A Delsarte–Yudin test of the axes through the vectors with 3 nonzero entries ±1 in 9 dimensions as a ground state of 1/(r² + 1)² on ℝP⁸

N = 336 undirected axes in ℝ⁹ act as classical particles. Two at an angle θ have the distance r = sin θ. The energy E sums 1/(r² + 1)² over all 56280 pairs, and E₀ is its minimum. The candidate is the axes through the vectors in ℝ⁹ with 3 entries ±1 and any others 0, normalized.

Bounds are rounded outwards (lower ones down, upper ones up). Unlike other decimals, differences from a bound (also as percentages) use its printed value.

A vector that shares j nonzero positions with a given one, i of them with the opposite sign, can be chosen in C(3, j) C(j, i) C(6, 3 − j) 2^(3 − j) ways, and the inner product is (j − 2i)/3. Opposite points share an axis, so the counts at ± each inner product are added and halved.

With t = cos²θ, a pair has f(t) = 1/(2 − t)². The zonal polynomials of ℝP⁸ are P₁ = (9t − 1)/8, P₂ = (143t² − 66t + 3)/80, P₃ = (221t³ − 195t² + 39t − 1)/64, P₄ = (969t⁴ − 1292t³ + 510t² − 60t + 1)/128, … Decimals are calculated from unrounded values, and then rounded.
t | partners n | f | P₁ | P₂ | P₃ | P₄
0 | 116 | 1/4 | −1/8 | 3/80 | −1/64 | 1/128
1/9 | 183 | 81/289 | 0 | −13/405 | 14/729 | −17/2187
4/9 | 36 | 81/196 | 3/8 | 31/1296 | −2029/46656 | −1189/279936
So E/N = ½ Σ n f = 1347677/28322. The candidate's structure factors S_k = 1 + Σ n P_k are S₁ = 0, S₂ = 91/270, S₃ = 2209/1944, S₄ = 3859/11664, so it's a 1-design. Any configuration's S_k are sums of squares, and for h = Σ c_k P_k,
2E/N = 336c₀ − h(1) + Σ n (f − h) + Σ_(k≥1) c_k S_k.
A bound needs h ≤ f and c₁, c₂, … ≥ 0.

Interpolating f at its own 0, 1/9, 1/9, 4/9, 4/9 gives Newton coefficients 1/4, 315/1156, 4293/19652, 95499/481474, 0.1647395, and h = 0.285518 + 0.3377708 P₁ + 0.2114076 P₂ + 0.08924482 P₃ + 0.02176126 P₄. It proves E₀/N ≥ 47.4941, and misses the candidate by (c₂S₂ + c₃S₃ + c₄S₄)/2 ≈ 0.090.

In an ideal 3-design, the 335 partners would have Σt = 109/3, Σt² = 101/11, Σt³ = 417/143. Gauss quadrature puts them at the roots of 13871t² − 5082t + 171, that is at 0.0375, 0.3289, with weights 253.41, 81.59. Let h touch f nearby. The divided differences of f at 1/15, 1/15, 1/3, 1/3 are
order 0: 225/841, 225/841, 9/25, 9/25
order 1: 6750/24389, 1458/4205, 54/125
order 2: 6399/24389, 6723/21025
order 3: 26244/121945
Newton's products expand as
t − 1/15 = 2/45 + (8/9) P₁
(t − 1/15)² = 148/7425 + (512/1755) P₁ + (80/143) P₂
(t − 1/15)²(t − 1/3) = 424/289575 + (1504/26325) P₁ + (1696/7293) P₂ + (64/221) P₃
So h = 0.2853842 + 0.334852 P₁ + 0.1968296 P₂ + 0.06232377 P₃. The slack f − h = (81/121945)(t − 1/15)²(t − 1/3)²(793 − 324t)/(2 − t)² is nonnegative on [0, 1). Hence E₀/N ≥ (336c₀ − h(1))/2 ≈ (336 × 0.2853842 − 0.8793896)/2, and
47.5048 ≤ E₀/N ≤ 47.5842.

These bounds differ by 0.0794, which is 32% of the 0.245 saved over random positions. Of the slack, 4.8% comes from t = 0, 1.6% from t = 1/9, 7.1% from t = 4/9, 41.8% from S₂ and 44.7% from S₃.

Lower degrees give 46.81 (degree 1, contacts at 0.108) and 47.44 (degree 2, contacts at 0, 0.253).